Contact forces on a line: energy bounds for ABCD with masses 2 : 3 : 1 : 1

Particles on a continuous line, at zero total momentum, have H = Σpᵢ²/2mᵢ − Σgᵢⱼ δ(xᵢ − xⱼ), with ħ = 1, masses m_A = 2, m_B = 3, m_C = 1 and m_D = 1, and couplings g_AB = 1, g_AC = 3, g_AD = 2, g_BC = 2, g_BD = 3 and g_CD = −1. Bound the bottom E of the spectrum of ABCD, and test its stability.

Bounds given as decimals are rounded outwards (lower ones down, upper ones up), and decimal values of ε down. Percentages come from the printed numbers.

Pairs. If the kinetic energy is shared out as Σaᵢⱼpᵢⱼ², with pᵢⱼ conjugate to xᵢ − xⱼ, each attractive pair contributes at least −g²/4a. With μ the reduced mass, the naive a = 1/(6μ) drops the pairs' overall motion, and Hall and Post's a = (mᵢ + mⱼ)/(2μΣm) does not. Their optimized version also mixes spectators' momenta into each pᵢⱼ (particles are numbered alphabetically). Percentages are gaps to the best upper bound, relative to its size.
The attractive pairs AB, AC, AD, BC and BD get a = (5/36, 1/4, 1/4, 2/9, 2/9) and E ≥ −9/5 − 9 − 4 − 9/2 − 81/8 = −1177/40 (143%), or a = (25/84, 9/28, 9/28, 8/21, 8/21) and E ≥ −21/25 − 7 − 28/9 − 21/8 − 189/32 ≥ −19.49 (61%). With p₁₂ = (p₁ − p₂)/2 + (1/51)p₃ − (7/51)p₄, p₁₃ = (p₁ − p₃)/2 + (17/132)p₂ + (13/66)p₄, p₁₄ = (p₁ − p₄)/2 + (4/73)p₂ + (33/146)p₃, p₂₃ = (p₂ − p₃)/2 + (15/136)p₁ + (5/17)p₄ and p₂₄ = (p₂ − p₄)/2 + (11/59)p₁ + (31/118)p₃, the shares can be a = (0.1600, 0.5439, 0.3819, 0.3678, 0.5094), rounded down, and E ≥ −15.46 (28%).

Orderings. Cut space into the orderings of the particles, and split each contact's g into shares y and y′ for the two orderings that meet there. In one ordering, give the particles numbers u that step up by y from left to right. Completing the squares |∂ᵢΨ + 2mᵢuᵢΨ|², with Σmu shifted to 0, absorbs those shares and leaves the energy ε = −2[Σmu² − (Σmu)²/Σm], so E ≥ min ε. One choice is y = g/2. Another is Barta's, 2mᵢuᵢ = −∂ᵢ ln ψ for ψ = exp(−Σκᵢⱼ|xᵢ − xⱼ|) with κ = μg, and then ε is ψ's local energy. Mirror images are counted together.
Here κ = 6/5 (AB), 2 (AC), 4/3 (AD), 3/2 (BC), 9/4 (BD) and −1/2 (CD).
ordering | ε for y = g/2 | 2mu from ψ | its ε
ABCD | −24/7 | −68/15, −51/20, 4, 37/12 | −759/40
ABDC | −48/7 | −68/15, −51/20, 49/12, 3 | −19.06
ACBD | −180/7 | −68/15, 1, 9/20, 37/12 | −417/40
ACDB | −108/7 | −68/15, 1, −17/12, 99/20 | −429/40
ADBC | −160/7 | −68/15, −5/12, 39/20, 3 | −10.36
ADCB | −40/7 | −68/15, −5/12, 0, 99/20 | −9.31
BACD | −54/7 | −99/20, −32/15, 4, 37/12 | −719/40
BADC | −4 | −99/20, −32/15, 49/12, 3 | −18.06
BCAD | −180/7 | −99/20, 0, 28/15, 37/12 | −233/24
BDAC | −30 | −99/20, 17/12, 8/15, 3 | −9.66
CABD | −90/7 | −3, −8/15, 9/20, 37/12 | −9.36
CBAD | −48/7 | −3, −39/20, 28/15, 37/12 | −10.76
Halving is limited by BDAC, where u = (0, 3/2, 5/2, 4) and E ≥ −2[123/4 − (21/2)²/7] = −30 (148%). Barta's choice is limited by ABDC, and gives E ≥ −19.06 (58%).

Best shares. Maximizing min ε, with y + y′ ≥ g at each contact, is a convex problem, whose solution is rounded here. The last column compares its multipliers with the orderings' probabilities in the best one-term trial state, each rounded so that they add up to 1.
ordering | y | ε | probability
ABCD | 0.64, 1.93, −0.44 | −12.22 | 0.081 / 0.066
ABDC | 0.61, 2, −0.56 | −12.23 | 0.085 / 0.068
ACBD | 1.44, 0.07, 1.41 | −12.30 | 0.096 / 0.105
ACDB | 1.68, −1.14, 1.59 | −12.27 | 0.059 / 0.065
ADBC | 0.71, 1, 0.99 | −12.30 | 0.082 / 0.084
ADCB | 1.1, 0.14, 1.01 | −12.27 | 0.042 / 0.050
BACD | 0.36, 2.06, −0.49 | −12.34 | 0.071 / 0.058
BADC | 0.39, 2.04, −0.51 | −12.28 | 0.072 / 0.060
BCAD | 0.68, 0.94, 0.9 | −12.28 | 0.069 / 0.072
BDAC | 1.38, −0.04, 1.32 | −12.24 | 0.085 / 0.096
CABD | 1.56, 0.29, 1.62 | −12.25 | 0.141 / 0.156
CBAD | 1.32, 0.71, 1.29 | −12.25 | 0.117 / 0.120
So E ≥ −12.34, and with six decimals in y, E ≥ −12.27 (1.4%, 0.1 s).

Upper bounds. The state exp(−Σ c × gap between neighbours) is continuous if each rate c depends only on the two groups that the gap separates, and an ordering then has weight Π1/c, as does its mirror image.
Barta's ψ has c = 68/15 (A|BCD), 99/20 (B|ACD), 3 (C|ABD), 37/12 (D|ABC), 85/12 (AB|CD), 53/15 (AC|BD) and 99/20 (AD|BC), and the weighted mean of its unrounded ε gives E ≤ −11.87. Rates (4.6, 5.2, 3.1, 3.2, 6.5, 4.1, 5.3) give −12.02, and a sum of six such terms gives −12.10 (4.6 s).

Result. The same method bounds the fragments, whose energies are the break-up thresholds. For the whole cluster, −12.27 ≤ E ≤ −12.10. The thresholds obey E(ABD) ≥ −6.89, E(ABC) ≥ −6.72, E(BD) + E(AC) ≥ −6.38 and E(BCD) ≥ −4.22, and the rest are no lower than the last, so ABCD is stable by at least 5.2.